22 free fermions in a floor plan of eleven rectangles

· A B C D
E F G H ·
I J K · ·

The lettered columns are 1, 2, 1, 1 and 1 wide, and the rows, from the top, 1, 1 and 1 high. Spinless fermions fill the lowest 22 levels λₙ of the continuum −∇² in their union, which has hard walls. Bound each level and the total energy. Which level is sin πx sin πy?

Bounds are rounded outwards (lower ones down, upper ones up). Gaps and percentages come from the printed bounds.

With area 14, the Li–Yau bound on the sum is 2π×22²/14 ≥ 217.2. Cutting the region into rectangles, and freeing each side that isn't entirely wall, lowers every level. A rectangle's levels are π² times the sum of (half-waves/length)² along x and y:

piece | size | hard on | levels/π²
ABFGJK | 3×3 | bottom, top | 0 + (1/3)² = 1/9; (1/3)² + (1/3)² = 2/9; 0 + (2/3)² = 4/9; (1/3)² + (2/3)² = 5/9; (2/3)² + (1/3)² = 5/9; (2/3)² + (2/3)² = 8/9; 0 + 1 = 1; (1/3)² + 1 = 10/9; 1 + (1/3)² = 10/9; (2/3)² + 1 = 13/9; 1 + (2/3)² = 13/9; 0 + (4/3)² = 16/9; (1/3)² + (4/3)² = 17/9; (4/3)² + (1/3)² = 17/9; 1 + 1 = 2; too high: (2/3)² + (4/3)² = 20/9
CH | 1×2 | bottom, top | 0 + (1/2)² = 1/4; 0 + 1 = 1; 1 + (1/2)² = 5/4; 1 + 1 = 2; too high: 0 + (3/2)² = 9/4
D | 1×1 | right, bottom, top | (1/2)² + 1 = 5/4; too high: (3/2)² + 1 = 13/4
EI | 1×2 | left, bottom, top | (1/2)² + (1/2)² = 1/2; (1/2)² + 1 = 5/4; too high: (1/2)² + (3/2)² = 5/2

Hard partitions raise every level:

piece | size | levels/π²
ABFGJK | 3×3 | (1/3)² + (1/3)² = 2/9; (1/3)² + (2/3)² = 5/9; (2/3)² + (1/3)² = 5/9; (2/3)² + (2/3)² = 8/9; (1/3)² + 1 = 10/9; 1 + (1/3)² = 10/9; (2/3)² + 1 = 13/9; 1 + (2/3)² = 13/9; (1/3)² + (4/3)² = 17/9; (4/3)² + (1/3)² = 17/9; 1 + 1 = 2; (2/3)² + (4/3)² = 20/9; (4/3)² + (2/3)² = 20/9; 1 + (4/3)² = 25/9; (4/3)² + 1 = 25/9; (1/3)² + (5/3)² = 26/9; (5/3)² + (1/3)² = 26/9; too high: (2/3)² + (5/3)² = 29/9
CH, EI | 1×2 | 1 + (1/2)² = 5/4; 1 + 1 = 2; too high: 1 + (3/2)² = 13/4
D | 1×1 | 1 + 1 = 2; too high: 1 + 2² = 5

Crouzeix–Raviart levels μₙ on triangles of diameter at most h give 1/λₙ ≤ 1/μₙ + (0.1893h)² (Liu). This proves λ₂₄ ≥ 27.5, which lets the Lehmann–Goerisch method turn 23 piecewise polynomial Ritz functions into lower bounds. Level by level, there are four lower bounds and two upper ones:

n | ≥ cut | ≥ enclosing 6×3 box | ≥ Liu | ≥ Lehmann | ≤ Ritz | ≤ partitioned
1 | 1.09 | 1.37 | 1.77 | 1.78111 | 1.78112 | 2.20
2 | 2.19 | 2.19 | 3.41 | 3.42492 | 3.42493 | 5.49
3 | 2.46 | 3.56 | 5.14 | 5.16161 | 5.16162 | 5.49
4 | 4.38 | 4.66 | 5.32 | 5.34490 | 5.34491 | 8.78
5 | 4.93 | 5.48 | 7.44 | 7.48333 | 7.48335 | 10.97
6 | 5.48 | 5.48 | 8.39 | 8.45542 | 8.45544 | 10.97
7 | 5.48 | 6.85 | 10.11 | 10.19605 | 10.19607 | 12.34
8 | 8.77 | 7.95 | 10.75 | 10.83797 | 10.83798 | 12.34
9 | 9.86 | 8.77 | 11.28 | 11.37317 | 11.37320 | 14.26
10 | 9.86 | 10.14 | 12.70 | 12.81176 | 12.81178 | 14.26
11 | 10.96 | 10.96 | 13.68 | 13.79237 | 13.79240 | 18.65
12 | 10.96 | 10.96 | 14.27 | 14.39842 | 14.39845 | 18.65
13 | 12.33 | 11.24 | 16.13 | 16.29307 | 16.29311 | 19.74
14 | 12.33 | 12.33 | 16.81 | 16.99580 | 16.99584 | 19.74
15 | 12.33 | 14.25 | 18.25 | 18.47177 | 18.47185 | 19.74
16 | 14.25 | 14.25 | 19.01 | 19.23838 | 19.23845 | 19.74
17 | 14.25 | 14.53 | 19.54 | 19.73918 | 19.73922 | 21.94
18 | 17.54 | 16.72 | 20.62 | 20.91238 | 20.91258 | 21.94
19 | 18.64 | 17.82 | 22.79 | 23.15348 | 23.15382 | 27.42
20 | 18.64 | 17.82 | 23.18 | 23.51163 | 23.51206 | 27.42
21 | 19.73 | 18.64 | 23.52 | 23.86612 | 23.86699 | 28.52
22 | 19.73 | 18.64 | 25.34 | 25.74249 | 25.74436 | 28.52

Below, bracketing sums the cut and partitioned columns, and the finer Liu row and the last row sum theirs. The other rows are separate runs. Rows with a polynomial degree use Lehmann–Goerisch and Ritz, on meshes that are plain or graded towards the re-entrant corners. Liu's totals are compared with the last upper bound.

method | size | total ≥ | total ≤ | gap/upper | time
bracketing | 4 and 4 pieces | 236 | 370 | 36% | –
Liu, h = 0.45 | 708 edges | 268.0 | – | 14% | 90 ms
Liu, h = 0.11 | 11760 edges | 309.4 | – | 1.1% | 2.2 s
degree 2 | 213 functions | no bound, as Ritz value 23 is 27.86 | 324.1 | – | 20 ms
degree 3 | 505 functions | 308.9 | 313.7 | 1.5% | 60 ms
degree 3, graded | 811 functions | 310.5 | 313.4 | 0.93% | 80 ms
degree 5, graded | 3201 functions | 312.9853 | 312.9896 | 0.0014% | 0.2 s

The function sin πx sin πy vanishes on every grid line, so 2π² = 19.739… is an exact level. Only the enclosure of λ₁₇ contains it, so it is that level, and simple. It has 14 nodal domains, where Courant's theorem allows 17.